Masses 1, 2, 2, 2 and 4 with charges 1, 2, 3, 3 and 1 in a 3D trap, at coupling 0.2

In the 3D continuum (ħ = 1), with no exchange symmetry imposed,
H = p₁²/2 + p₂²/4 + p₃²/4 + p₄²/4 + p₅²/8 + r₁²/2 + r₂² + 3r₃²/2 + 3r₄²/2 + r₅²/2 + 0.4/r₁₂ + 0.6/r₁₃ + 0.6/r₁₄ + 0.2/r₁₅ + 1.2/r₂₃ + 1.2/r₂₄ + 0.4/r₂₅ + 1.8/r₃₄ + 0.6/r₃₅ + 0.6/r₄₅.
Bound the lowest energy E.

Final and intermediate bounds are rounded outwards (lower ones down, upper ones up), with their coefficients rounded in the safe direction. Gaps come from the printed bounds.

1. No repulsion. Dropping the positive repulsion leaves independent oscillators, so E ≥ (3/2)(1 + 1 + √6/2 + √6/2 + 1/2) ≥ 7.424.

2. Tangents. By convexity in r², g/r ≥ 3g/(2d) − gr²/(2d³):
d = 1.7: 0.4/r₁₂ ≥ 0.3529 − 0.082r₁₂²/2
d = 1.7: 0.6/r₁₃ ≥ 0.5294 − 0.123r₁₃²/2
d = 1.7: 0.6/r₁₄ ≥ 0.5294 − 0.123r₁₄²/2
d = 2: 0.2/r₁₅ ≥ 0.15 − 0.025r₁₅²/2
d = 1.5: 1.2/r₂₃ ≥ 1.2 − 0.356r₂₃²/2
d = 1.5: 1.2/r₂₄ ≥ 1.2 − 0.356r₂₄²/2
d = 1.5: 0.4/r₂₅ ≥ 0.4 − 0.119r₂₅²/2
d = 1.4: 1.8/r₃₄ ≥ 1.9285 − 0.656r₃₄²/2
d = 1.5: 0.6/r₃₅ ≥ 0.6 − 0.178r₃₅²/2
d = 1.5: 0.6/r₄₅ ≥ 0.6 − 0.178r₄₅²/2
The potential is then at least 7.4902 + Σ Kᵢⱼrᵢ·rⱼ/2, with K = [0.647, 0.082, 0.123, 0.123, 0.025; 0.082, 1.087, 0.356, 0.356, 0.119; 0.123, 0.356, 1.687, 0.656, 0.178; 0.123, 0.356, 0.656, 1.687, 0.178; 0.025, 0.119, 0.178, 0.178, 0.5].

3. A sum of squares. For symmetric B and the mass matrix M, Σ ‖(∇ⱼ + (Br)ⱼ)ψ‖²/(2mⱼ) ≥ 0 says that the kinetic energy plus r·BM⁻¹Br/2 is at least (3/2)Σ Bᵢᵢ/mᵢ. B = [0.78, 0.05, 0.06, 0.06, 0.01; 0.05, 1.43, 0.2, 0.2, 0.09; 0.06, 0.2, 1.77, 0.35, 0.12; 0.06, 0.2, 0.35, 1.77, 0.12; 0.01, 0.09, 0.12, 0.12, 1.35] leaves
K − BM⁻¹B = [0.033725, −0.004975, 0.0073, 0.0073, 0.004375; −0.004975, 0.020025, −0.0047, −0.0047, −0.000225; 0.0073, −0.0047, 0.0321, 0.0093, 0.0007; 0.0073, −0.0047, 0.0093, 0.0321, 0.0007; 0.004375, −0.000225, 0.0007, 0.0007, 0.025825],
which is diagonally dominant, hence nonnegative. Dropping it, E ≥ 7.4902 + (3/2)(0.78 + 1.43/2 + 1.77/2 + 1.77/2 + 1.35/4) ≥ 12.893.

4. A Gaussian trial state. In exp(−r·Cr/20), ⟨pᵢ²⟩ = 0.15Cᵢᵢ, and each Cartesian component has the covariance 5C⁻¹. A component of rᵢⱼ has the variance σ² = 5(C⁻¹ᵢᵢ + C⁻¹ⱼⱼ − 2C⁻¹ᵢⱼ), and ⟨1/rᵢⱼ⟩ = √(2/π)/σ. Take C = [7, 1, 1, 1, 0; 1, 13, 3, 3, 1; 1, 3, 17, 4, 2; 1, 3, 4, 17, 2; 0, 1, 2, 2, 12], whose leading minors are 7, 90, 1460, 22750, 263835, with C⁻¹ = [38467, −2288, −1573, −1573, 715; −2288, 21892, −2938, −2938, −845; −1573, −2938, 17122, −3173, −2080; −1573, −2938, −3173, 17122, −2080; 715, −845, −2080, −2080, 22750]/263835.
Kinetic energy: 0.075(7 + 13/2 + 17/2 + 17/2 + 12/4) = 2.5125
Trap: (15/2)(38467 + 2·21892 + 3·17122 + 3·17122 + 22750)/263835 ≤ 5.9052
Repulsion: √(105534/π)·(0.4/√64935 + 0.6/√58735 + 0.6/√58735 + 0.2/√59787 + 1.2/√44890 + 1.2/√44890 + 0.4/√46332 + 1.8/√40590 + 0.6/√44032 + 0.6/√44032) ≤ 6.4476
So E ≤ 2.5125 + 5.9052 + 6.4476 ≤ 14.866.

Result: 12.893 ≤ E ≤ 14.866. The gap is 26.5% of the trial energy's rise above step 1, 7.442.

Second case. With no exchange symmetry imposed,
H = p₁²/2 + p₂²/4 + p₃²/4 + p₄²/4 + p₅²/8 + r₁²/2 + r₂² + 3r₃²/2 + 3r₄²/2 + r₅²/2 + 1/r₁₂ + 1.5/r₁₃ + 1.5/r₁₄ + 0.5/r₁₅ + 3/r₂₃ + 3/r₂₄ + 1/r₂₅ + 4.5/r₃₄ + 1.5/r₃₅ + 1.5/r₄₅.

1. No repulsion. Dropping the positive repulsion leaves independent oscillators, so E ≥ (3/2)(1 + 1 + √6/2 + √6/2 + 1/2) ≥ 7.42.

2. Tangents. By convexity in r², g/r ≥ 3g/(2d) − gr²/(2d³):
d = 2: 1/r₁₂ ≥ 0.75 − 0.125r₁₂²/2
d = 2: 1.5/r₁₃ ≥ 1.125 − 0.188r₁₃²/2
d = 2: 1.5/r₁₄ ≥ 1.125 − 0.188r₁₄²/2
d = 2: 0.5/r₁₅ ≥ 0.375 − 0.063r₁₅²/2
d = 1.8: 3/r₂₃ ≥ 2.5 − 0.515r₂₃²/2
d = 2: 3/r₂₄ ≥ 2.25 − 0.375r₂₄²/2
d = 1.8: 1/r₂₅ ≥ 0.833 − 0.172r₂₅²/2
d = 1.8: 4.5/r₃₄ ≥ 3.75 − 0.772r₃₄²/2
d = 1.8: 1.5/r₃₅ ≥ 1.25 − 0.258r₃₅²/2
d = 2: 1.5/r₄₅ ≥ 1.125 − 0.188r₄₅²/2
The potential is then at least 15.083 + Σ Kᵢⱼrᵢ·rⱼ/2, with K = [0.436, 0.125, 0.188, 0.188, 0.063; 0.125, 0.813, 0.515, 0.375, 0.172; 0.188, 0.515, 1.267, 0.772, 0.258; 0.188, 0.375, 0.772, 1.477, 0.188; 0.063, 0.172, 0.258, 0.188, 0.319].

3. A sum of squares. B = [0.63, 0.08, 0.11, 0.11, 0.05; 0.08, 1.19, 0.34, 0.2, 0.14; 0.11, 0.34, 1.45, 0.47, 0.21; 0.11, 0.2, 0.47, 1.62, 0.11; 0.05, 0.14, 0.21, 0.11, 1.02] leaves
K − BM⁻¹B = [0.023175, −0.00445, −0.003125, −0.005625, −0.00445; −0.00445, 0.01585, 0.00305, 0.00145, 0.0023; −0.003125, 0.00305, 0.024375, −0.001325, −0.00295; −0.005625, 0.00145, −0.001325, 0.019225, 0.002; −0.00445, 0.0023, −0.00295, 0.002, 0.0185],
which is diagonally dominant, hence nonnegative. Dropping it, E ≥ 15.083 + (3/2)(0.63 + 1.19/2 + 1.45/2 + 1.62/2 + 1.02/4) ≥ 19.60.

4. A Gaussian trial state. Take C = [6, 1, 1, 1, 0; 1, 10, 4, 4, 1; 1, 4, 13, 6, 2; 1, 4, 6, 13, 2; 0, 1, 2, 2, 8], whose leading minors are 6, 59, 669, 6475, 49000, with C⁻¹ = [8379, −588, −343, −343, 245; −588, 5936, −1204, −1204, −140; −343, −1204, 5131, −1869, −665; −343, −1204, −1869, 5131, −665; 245, −140, −665, −665, 6475]/49000.
Kinetic energy: 0.075(6 + 10/2 + 13/2 + 13/2 + 8/4) = 1.95
Trap: (15/2)(8379 + 2·5936 + 3·5131 + 3·5131 + 6475)/49000 ≤ 8.803
Repulsion: √(19600/π)·(1/√15491 + 1.5/√14196 + 1.5/√14196 + 0.5/√14364 + 3/√13475 + 3/√13475 + 1/√12691 + 4.5/√14000 + 1.5/√12936 + 1.5/√12936) ≤ 12.825
So E ≤ 1.95 + 8.803 + 12.825 ≤ 23.58.

Result: 19.60 ≤ E ≤ 23.58. The gap is 24.6% of the trial energy's rise above step 1, 16.16.

Third case. With no exchange symmetry imposed,
H = p₁²/2 + p₂²/4 + p₃²/4 + p₄²/4 + p₅²/8 + r₁²/2 + r₂² + 3r₃²/2 + 3r₄²/2 + r₅²/2 + 2/r₁₂ + 3/r₁₃ + 3/r₁₄ + 1/r₁₅ + 6/r₂₃ + 6/r₂₄ + 2/r₂₅ + 9/r₃₄ + 3/r₃₅ + 3/r₄₅.

1. No repulsion. As in the last case.

2. Tangents. By convexity in r², g/r ≥ 3g/(2d) − gr²/(2d³):
d = 2.4: 2/r₁₂ ≥ 1.25 − 0.145r₁₂²/2
d = 2.3: 3/r₁₃ ≥ 1.956 − 0.247r₁₃²/2
d = 2.3: 3/r₁₄ ≥ 1.956 − 0.247r₁₄²/2
d = 2.4: 1/r₁₅ ≥ 0.625 − 0.073r₁₅²/2
d = 2.2: 6/r₂₃ ≥ 4.090 − 0.564r₂₃²/2
d = 2.2: 6/r₂₄ ≥ 4.090 − 0.564r₂₄²/2
d = 2.2: 2/r₂₅ ≥ 1.363 − 0.188r₂₅²/2
d = 2.2: 9/r₃₄ ≥ 6.136 − 0.846r₃₄²/2
d = 2.2: 3/r₃₅ ≥ 2.045 − 0.282r₃₅²/2
d = 2.2: 3/r₄₅ ≥ 2.045 − 0.282r₄₅²/2
The potential is then at least 25.556 + Σ Kᵢⱼrᵢ·rⱼ/2, with K = [0.288, 0.145, 0.247, 0.247, 0.073; 0.145, 0.539, 0.564, 0.564, 0.188; 0.247, 0.564, 1.061, 0.846, 0.282; 0.247, 0.564, 0.846, 1.061, 0.282; 0.073, 0.188, 0.282, 0.282, 0.175].

3. A sum of squares. B = [0.49, 0.08, 0.16, 0.16, 0.05; 0.08, 0.83, 0.41, 0.41, 0.16; 0.16, 0.41, 1.22, 0.59, 0.23; 0.16, 0.41, 0.59, 1.22, 0.23; 0.05, 0.16, 0.23, 0.23, 0.61] leaves
K − BM⁻¹B = [0.018475, 0.005, 0.004525, 0.004525, −0.002325; 0.005, 0.01365, 0.0008, 0.0008, −0.0011; 0.004525, 0.0008, 0.019875, 0.003325, −0.002025; 0.004525, 0.0008, 0.003325, 0.019875, −0.002025; −0.002325, −0.0011, −0.002025, −0.002025, 0.013775],
which is diagonally dominant, hence nonnegative. Dropping it, E ≥ 25.556 + (3/2)(0.49 + 0.83/2 + 1.22/2 + 1.22/2 + 0.61/4) ≥ 28.97.

4. A Gaussian trial state. Take C = [5, 1, 2, 2, 1; 1, 8, 4, 4, 1; 2, 4, 11, 6, 2; 2, 4, 6, 12, 2; 1, 1, 2, 2, 6], whose leading minors are 5, 39, 333, 2688, 14720, with C⁻¹ = [3280, −40, −360, −300, −320; −40, 2388, −588, −490, −32; −360, −588, 2068, −730, −288; −300, −490, −730, 1845, −240; −320, −32, −288, −240, 2688]/14720.
Kinetic energy: 0.075(5 + 8/2 + 11/2 + 12/2 + 6/4) = 1.65
Trap: (15/2)(3280 + 2·2388 + 3·2068 + 3·1845 + 2688)/14720 ≤ 11.456
Repulsion: √(5888/π)·(2/√5748 + 3/√6068 + 3/√5725 + 1/√6608 + 6/√5632 + 6/√5213 + 2/√5140 + 9/√5373 + 3/√5332 + 3/√5013) ≤ 22.254
So E ≤ 1.65 + 11.456 + 22.254 = 35.36.

Result: 28.97 ≤ E ≤ 35.36. The gap is 22.9% of the trial energy's rise above step 1, 27.94.